Temple's inequality for a Hulthén potential with exponential terms

A particle in three dimensions has H = −∇² + V with V = −10/(e^r − 1) + 16e^(−r) − 16e^(−2r) (ħ²/2m = 1). E₀ is its lowest energy. Enclose E₀ from the mean and variance of H in simple states, with a proved bound on the next level.

Bounds are rounded outwards (lower ones down, upper ones up), and energy variances are rounded up. Gaps and percentages come from the rounded numbers as printed.

The ground state has no node, so work among s states. On u = rψ, with u(0) = 0, H acts as −u″ + Vu. Put z = 1 − e^(−r) ∈ (0, 1), so that z′ = 1 − z and V = −10/z + 10 + 16z − 16z².

Let E₁ be the bottom of the rest of the spectrum in this sector. The Hulthén potential V₀ = −10/z has levels eₙ = −(10 + (n + 1)²)²/(2n + 2)² while (n + 1)² < 10, and a continuum from −10. Since
  V − V₀ − 10 = 16z − 16z² = 16z(1 − z) ≥ 0
min–max gives E₁ ≥ −49/4 + 10 = −9/4.

If E₁ ≥ ρ, then (H − E₀)(H − ρ) ≥ 0, so a state of mean energy η < ρ and variance σ² gives Temple's bounds η − σ²/(ρ − η) ≤ E₀ ≤ η. Take ρ = −9/4.

For u = (1 + z/2)φ with φ = z e^(−5r), (H + 17)u = (−1 + 5z − 8z² − 8z³)φ. Averaging over the normalized φ², ⟨zⁿ⁺¹⟩/⟨zⁿ⟩ = (n + 3)/(n + 13), so ⟨z⟩ = 3/13, ⟨z²⟩ = 6/91, ⟨z³⟩ = 2/91, ⟨z⁴⟩ = 3/364, ⟨z⁵⟩ = 3/884 and ⟨z⁶⟩ = 1/663. Then
  ‖u‖² = ⟨1 + z + z²/4⟩ = 1 + 3/13 + 3/182 = 227/182
  (u, (H + 17)u) = ⟨−1 + 9z/2 − 11z²/2 − 12z³ − 4z⁴⟩ = −1 + 27/26 − 33/91 − 24/91 − 3/91 = −113/182
  ‖(H + 17)u‖² = ⟨1 − 10z + 41z² − 64z³ − 16z⁴ + 128z⁵ + 64z⁶⟩ = 1 − 30/13 + 246/91 − 128/91 − 12/91 + 96/221 + 64/663 = 1801/4641
so η = −17 + (−113/182)/(227/182) = −3972/227 and σ² = (1801/4641)/(227/182) − (113/227)² < 0.0634. Thus E₀ ≥ −3972/227 − 0.0634/(−9/4 + 3972/227) > −17.5020.

So −17.5020 ≤ E₀ ≤ −17.4977, a gap of 0.025% of the binding energy. Numerically (uncertified) E₀ ≈ −17.50025. On the same scale the lower bound misses it by 0.010%, and the upper by 0.015%. By Eckart's inequality this state has a squared overlap of at least (ρ − η)/(ρ − E₀) ≥ (13845/908)/(−9/4 + 17.502) ≥ 0.99972 with the true one.